He⁺ in a tube of radius 2, m = 2: a moment bootstrap for the energy, and which identities to add

An electron moves at distance r from a charge 2 fixed at the origin, and at distance ρ from the z axis. A hard wall confines it to ρ ≤ 2. E is the lowest level with angular momentum 2 about the z axis. In atomic units
  H = −∇²/2 + V, with V = −2/r.
A large variational calculation gives E ≈ 1.99568 (computed). The task is to prove a lower bound without a basis set.

The configurations are 0 ≤ ρ ≤ r with ρ ≤ 2. The lowest state is unique and has no nodes beyond those that its symmetry forces, so it is χ times a function of r and ρ, where χ = (x + iy)². As ∇²χ = 0, ∇²(χf) = χΔf, where Δf = ∇²f + 2∇χ·∇f/χ. Then
  |∇r|² = 1, |∇ρ|² = 1, ∇r·∇ρ = ρ/r, Δr = 6/r, Δρ = 5/ρ.

Let ψ be the lowest state, ⟨X⟩ the mean of X with weight |ψ|², and g = ∇ ln(ψ/χ). For any function f, ⟨f(H − E)⟩ = 0, which after integrating by parts reads
  ⟨f|g|²/2 + f(V − E) − Δf/4⟩ = 0.
For any vector field Y, integrating by parts gives
  ⟨Y·g + div Y/2⟩ = 0,
where div includes the weight |χ|², so that div(h∇v) = ∇h·∇v + hΔv. Here Y and ∇f must stay bounded near the charges, have no jumps, and grow at most like a power, so that no boundary term is left. The bootstrap keeps a few of these identities, forgets that they come from a wave function, and allows any probability distribution of the configuration and of g that satisfies them. The bound is the lowest energy of any allowed distribution. An identity that this distribution already satisfies can't improve it alone. One that it violates may not either, if other distributions tie with it. To prove a bound, add the identities with multipliers, so that f and Y become sums. Completing the square in g gives
  ⟨f(V − E) − Δf/4 + div Y/2 − |Y|²/(2f)⟩ ≤ 0, provided that f ≥ 0.
So if the function in these brackets is nowhere negative with E₀ in place of E, then (E − E₀)⟨f⟩ ≥ 0, and E ≥ E₀. “Proved” means that this was verified rigorously for all configurations by Bernstein subdivision. Proved bounds are rounded down, and the gaps and their percentages come from the bounds and E as printed. Limits are for ε → 0⁺, and a vanishing probability can still add to a mean that is large there. The distributions are rounded, so they meet even the kept identities only to within about 3% of their terms.

Each round scans a list of 16 simple identities for single additions, taking each f with its matching Y. It also looks for groups, by adding all the identities up to some degree and, if they gain, dropping the least useful in turn. It sets aside additions that gain too little, are numerically doubtful, or would bring more than 6 new identities or 17 in all. Of the rest it keeps the one with the largest estimate of ln(old gap/new gap)/(n + 1), even if another has a better bound. Here n is the number of identities added, and the gap is to the computed E. Any other additions shown are picked afterwards, and only if their bounds are worse and don't nearly tie.

Start with (1) and (2):
  (1) f = 1: ⟨|g|²⟩/2 − 2⟨1/r⟩ − E = 0.
  (2) Y = ∇r: ⟨∇r·g⟩ + 3⟨1/r⟩ = 0.
With f = 1 and Y = 0.7∇r, E ≥ −0.3 is proved, which leaves a gap of 2.3 to the computed E.

Round 1. Some of the candidate identities:
  (3) Y = ρ∇ρ: ⟨ρ∇ρ·g⟩ + 3 = 0.
  (4) f = r²: ⟨r²|g|²⟩/2 − 7/2 − 2⟨r⟩ − E⟨r²⟩ = 0.
  (5) Y = r²∇r: ⟨r²∇r·g⟩ + 4⟨r⟩ = 0.
  (6) Y = ρ²∇r: ⟨ρ²∇r·g⟩ + 4⟨ρ²/r⟩ = 0.
  (7) f = ρ²: ⟨ρ²|g|²⟩/2 − 3 − 2⟨ρ²/r⟩ − E⟨ρ²⟩ = 0.
  (8) f = r: ⟨r|g|²⟩/2 − 3⟨1/r⟩/2 − 2 − E⟨r⟩ = 0.
  (9) Y = r∇r: ⟨r∇r·g⟩ + 7/2 = 0.
Adding identities to those kept so far would give (computed):
  (3): E ≥ 0.13
  (4) and (5): no gain (meaning under about 1% of what is left to gain)
  (8) and (9): no gain
  (6) and (7): E ≥ 0.52
Keep (6) and (7). Leaving one of them out would give, for example (computed):
  (6) alone: no gain
  (7) alone: E ≥ −0.12
With f = 1 − 0.249ρ² and Y = (0.7 − 0.16ρ²)∇r, E ≥ 0.5 is proved, which leaves a gap of 1.5.

Round 2. Adding identities to those kept so far would give (computed):
  (3): E ≥ 1.02
  (4) and (5): no gain
  (8) and (9): no gain
Keep (3). With f = 1 − 0.22ρ² and Y = (0.75 − 0.2ρ²)∇r + 0.21ρ∇ρ, E ≥ 1 is proved, which leaves a gap of 1.0.

Round 3. Some of the candidate identities:
  (10) f = r³: ⟨r³|g|²⟩/2 − 6⟨r⟩ − 2⟨r²⟩ − E⟨r³⟩ = 0.
  (11) Y = r³∇r: ⟨r³∇r·g⟩ + 9⟨r²⟩/2 = 0.
  (12) Y = ρ³∇ρ: ⟨ρ³∇ρ·g⟩ + 4⟨ρ²⟩ = 0.
Adding identities to those kept so far would give (computed):
  (8) and (9): no gain
  (4) and (5): no gain
  (10) and (11): no gain
  (12): E ≥ 1.19
Keep (12). With f = 1 − 0.23ρ² and Y = (0.72 − 0.12ρ²)∇r + (0.25ρ − 0.06ρ³)∇ρ, E ≥ 1.17 is proved, which leaves a gap of 0.83.
One more round was tried, but did not end in a better proved bound.

With 6 identities, the gap is 36% of the first one.